Spectral gap of a quantum graph with eleven vertices and 17 wires

The wires are CF, CJ, DE, EG, FI of length 1; AB, CE, EH of length 2; BD, BI, FK, GH of length 3; AD, AJ, BC, GJ, HI of length 4. The Hamiltonian is −d²/dx², with ψ continuous and outgoing slopes that add up to zero at each vertex, so λ₁ = 0. Bound the gap λ₂. How far does it fall when a wire is cut at its midpoint?

Bounds are rounded outwards (lower ones down, upper ones up). Percentages and ratios come from the printed bounds.

Cutting FK disconnects the graph, so rearrangement compares it only with an interval of the same length 43 (Nicaise): λ₂ ≥ π²/1849 ≥ 0.00533.

From above, take ψ linear on each wire, with A = −6, B = −3, C = 1, D = −3, E = 0, F = 5, G = 1, H = 3, I = 4, J = 0, K = 11.

wire | ℓ | ∫ψ′² | ∫ψ | ∫ψ²
AB | 2 | 9/2 | −9 | 42
AD | 4 | 9/4 | −18 | 84
AJ | 4 | 9 | −12 | 48
BC | 4 | 4 | −4 | 28/3
BD | 3 | 0 | −9 | 27
BI | 3 | 49/3 | 3/2 | 13
CE | 2 | 1/2 | 1 | 2/3
CF | 1 | 16 | 3 | 31/3
CJ | 1 | 1 | 1/2 | 1/3
DE | 1 | 9 | −3/2 | 3
EG | 1 | 1 | 1/2 | 1/3
EH | 2 | 9/2 | 3 | 6
FI | 1 | 1 | 9/2 | 61/3
FK | 3 | 12 | 24 | 201
GH | 3 | 4/3 | 6 | 13
GJ | 4 | 1/4 | 2 | 4/3
HI | 4 | 1/4 | 14 | 148/3
all | 43 | 995/12 | 13/2 | 529

With its mean removed, λ₂ ≤ (995/12)/(529 − (13/2)²/43) = 42785/272457 ≤ 0.1571.

On all such functions, ∫ψ′² − 0.15∫ψ² has the diagonal (0.5, 0.8167, 2.35, 1.183, 2.7, 2.083, 1.183, 0.6333, 1.183, 1.05, 0.1833) and the off-diagonals −1.025 for ℓ = 1, −0.55 for ℓ = 2, −0.4083 for ℓ = 3 and −0.35 for ℓ = 4. Of its pivots 0.500, 0.212, 1.77, −3.01, 3.21, 1.68, 0.856, 0.141, 0.747, 0.894, 0.017, one is negative, so these functions' gap exceeds 0.15. The rest of a general ψ vanishes at the vertices, adds its energy without a cross term, and costs at least π²/16. By Cauchy–Schwarz, 1/λ₂ ≤ 1/0.15 + 16/π², so λ₂ ≥ 0.1206. Dividing the wires into equal elements, the same two arguments give:

length | nodes | lower | upper | width/upper | time
1 | 37 | 0.1356 | 0.1376 | 1.5% | 2 ms
1/2 | 80 | 0.13591 | 0.13639 | 0.35% | 5 ms
1/4 | 166 | 0.13597 | 0.13610 | 0.096% | 20 ms
1/8 | 338 | 0.135991 | 0.136021 | 0.022% | 0.1 s

On a wire of length ℓ, a solution of energy k² is fixed by its end values, which allows an exact count. The number of levels below k² is Σ⌊kℓ/π⌋ plus the number of negative Gaussian pivots of the vertex matrix with diagonal Σ cot kℓ and off-diagonals −1/sin kℓ.

Here every kℓ is below π, so only the pivots count.

k | pivots, A to K | count
0.36877 | 1.29, 0.488, 4.30, −13.3, 8.31, 4.57, 2.26, 0.278, 1.71, 2.32, 0.00010 | 1
0.36878 | 1.29, 0.488, 4.30, −13.3, 8.31, 4.57, 2.26, 0.277, 1.71, 2.32, −4.9×10⁻⁵ | 2

The count alone gives 0.1359913 ≤ λ₂ ≤ 0.1359987, and its lower bound is 26 times the first one.

A cut only removes a constraint, so it cannot raise λ₂. The same count is repeated for each wire that lies on a loop.

cut | trial ψ at its vertices | new λ₂ ≥ | new λ₂ ≤ | change of midpoint
BI | −3, 4 | 0.087912 | 0.087913 | −35%
AJ | −6, 0 | 0.093462 | 0.093464 | −31%
BC | −3, 1 | 0.11310 | 0.11311 | −17%
CF | 1, 5 | 0.063083 | 0.063085 | −54%
AB | −6, −3 | 0.097078 | 0.097079 | −29%
AD | −6, −3 | 0.10847 | 0.10848 | −20%
DE | −3, 0 | 0.063992 | 0.063993 | −53%
EH | 0, 3 | 0.10819 | 0.10820 | −20%
GH | 1, 3 | 0.12714 | 0.12715 | −6.5%
CE | 1, 0 | 0.10531 | 0.10533 | −23%
CJ | 1, 0 | 0.086664 | 0.086665 | −36%
EG | 0, 1 | 0.10976 | 0.10978 | −19%
FI | 5, 4 | 0.093355 | 0.093356 | −31%
GJ | 1, 0 | 0.10762 | 0.10763 | −21%
HI | 3, 4 | 0.088123 | 0.088124 | −35%
BD | −3, −3 | 0.11807 | 0.11808 | −13%

Among these, the largest fall is 54%, for CF.